A particle in a wavy disc with the harmonics 1, 2 and 6

A hard wall follows (ρ cos t, ρ sin t), with ρ = 1 + 0.2 cos t − 0.1 cos 2t − 0.05 cos 6t. Bound the lowest eigenvalue λ of the continuum −∇² inside.

Bounds, including those on the sums u and v, are rounded outwards (lower ones down, upper ones up). Percentages come from the printed bounds.

The area is 1.02625π, so Faber–Krahn gives λ ≥ 5.635. In polar coordinates, these two sums solve −∇²ψ = k²ψ exactly, for k = 2.36 and 2.48:

u = J₀(2.36r) + 0.45 J₁(2.36r) cos θ − 0.25 J₂(2.36r) cos 2θ + 0.06 J₃(2.36r) cos 3θ − 0.26 J₄(2.36r) cos 4θ + 0.53 J₅(2.36r) cos 5θ − 13 J₆(2.36r) cos 6θ
v = J₀(2.48r) + 0.61 J₁(2.48r) cos θ − 0.33 J₂(2.48r) cos 2θ + 0.11 J₃(2.48r) cos 3θ − 0.47 J₄(2.48r) cos 4θ + 0.84 J₅(2.48r) cos 5θ − 10 J₆(2.48r) cos 6θ

Along the part of the wall that symmetry doesn't repeat, with each term rounded to four decimals and left out if that gives zero:

t | r | u on the wall | v on the wall
0° | 1.050 | −0.0374 + 0.2261 − 0.1107 + 0.0128 − 0.0186 + 0.0099 − 0.0523 = 0.0298 | −0.0987 + 0.2865 − 0.1516 + 0.0260 − 0.0397 + 0.0196 − 0.0529 = −0.0108
15° | 1.107 | −0.1022 + 0.2032 − 0.0997 + 0.0101 − 0.0111 + 0.0032 = 0.0035 | −0.1617 + 0.2521 − 0.1353 + 0.0204 − 0.0235 + 0.0064 = −0.0416
30° | 1.173 | −0.1721 + 0.1637 − 0.0594 + 0.0134 − 0.0140 + 0.0962 = 0.0278 | −0.2279 + 0.1965 − 0.0798 + 0.0283 − 0.0275 + 0.0967 = −0.0137
45° | 1.141 | −0.1397 + 0.1411 − 0.0107 + 0.0245 − 0.0102 = 0.0050 | −0.1975 + 0.1723 − 0.0217 + 0.0519 − 0.0200 = −0.0150
60° | 1.100 | −0.0949 + 0.1062 + 0.0573 − 0.0141 + 0.0109 + 0.0061 − 0.0676 = 0.0039 | −0.1547 + 0.1320 + 0.0779 − 0.0285 + 0.0231 + 0.0120 − 0.0683 = −0.0065
75° | 1.138 | −0.1365 + 0.0519 + 0.1014 − 0.0107 − 0.0122 + 0.0137 = 0.0076 | −0.1944 + 0.0635 + 0.1370 − 0.0215 − 0.0257 + 0.0270 = −0.0141
90° | 1.150 | −0.1486 + 0.1177 − 0.0251 + 0.0863 = 0.0303 | −0.2059 + 0.1587 − 0.0531 + 0.0869 = −0.0134
105° | 1.035 | −0.0193 − 0.0595 + 0.0947 + 0.0087 − 0.0089 − 0.0090 = 0.0067 | −0.0808 − 0.0758 + 0.1300 + 0.0178 − 0.0189 − 0.0178 = −0.0455
120° | 0.900 | 0.1530 − 0.1273 + 0.0475 + 0.0090 + 0.0055 − 0.0025 − 0.0220 = 0.0632 | 0.0926 − 0.1681 + 0.0662 + 0.0185 + 0.0118 − 0.0049 − 0.0224 = −0.0063
135° | 0.859 | 0.2088 − 0.1829 + 0.0056 + 0.0093 + 0.0028 = 0.0436 | 0.1500 − 0.2437 + 0.0117 + 0.0200 + 0.0056 = −0.0564
150° | 0.827 | 0.2521 − 0.2258 − 0.0427 + 0.0040 + 0.0029 + 0.0136 = 0.0041 | 0.1949 − 0.3027 − 0.0601 + 0.0087 + 0.0057 + 0.0139 = −0.1396
165° | 0.720 | 0.3982 − 0.2511 − 0.0610 − 0.0036 − 0.0024 − 0.0004 = 0.0797 | 0.3481 − 0.3425 − 0.0865 − 0.0075 − 0.0053 − 0.0009 = −0.0946
180° | 0.650 | 0.4928 − 0.2531 − 0.0601 − 0.0039 − 0.0033 − 0.0011 − 0.0034 = 0.1679 | 0.4486 − 0.3483 − 0.0858 − 0.0081 − 0.0072 − 0.0021 − 0.0035 = −0.0064

A fine grid with a bound on the second derivative proves u ≥ 0.0011 and v ≤ −0.0055 on the whole wall. As v(0) = 1, a nodal domain of v lies inside, so λ ≤ 2.48² = 6.1504. If u were negative somewhere inside, that nodal domain would have the level 2.36², and so by Faber–Krahn an area of at least 1.038π. The area 1.02625π is too small. So u is positive, and by Barta λ ≥ 2.36² = 5.5696, which falls short of the first bound. Linear programs for the coefficients, which must leave a margin for the gaps in the grid, give:

highest order | lower | upper | gap/upper | time
0 | 4.1 | 13.7 | 70% | 0.3 s
1 | 4.37 | 7.61 | 43% | 0.4 s
2 | 5.22 | 6.53 | 20% | 0.3 s
4 | 5.22 | 6.41 | 19% | 0.5 s
7 | 5.60 | 6.09 | 8.0% | 0.6 s
11 | 5.76 | 5.94 | 3.0% | 0.9 s
17 | 5.804 | 5.903 | 1.7% | 1.2 s

The best lower bound, 5.804, beats Faber–Krahn by 3.0%.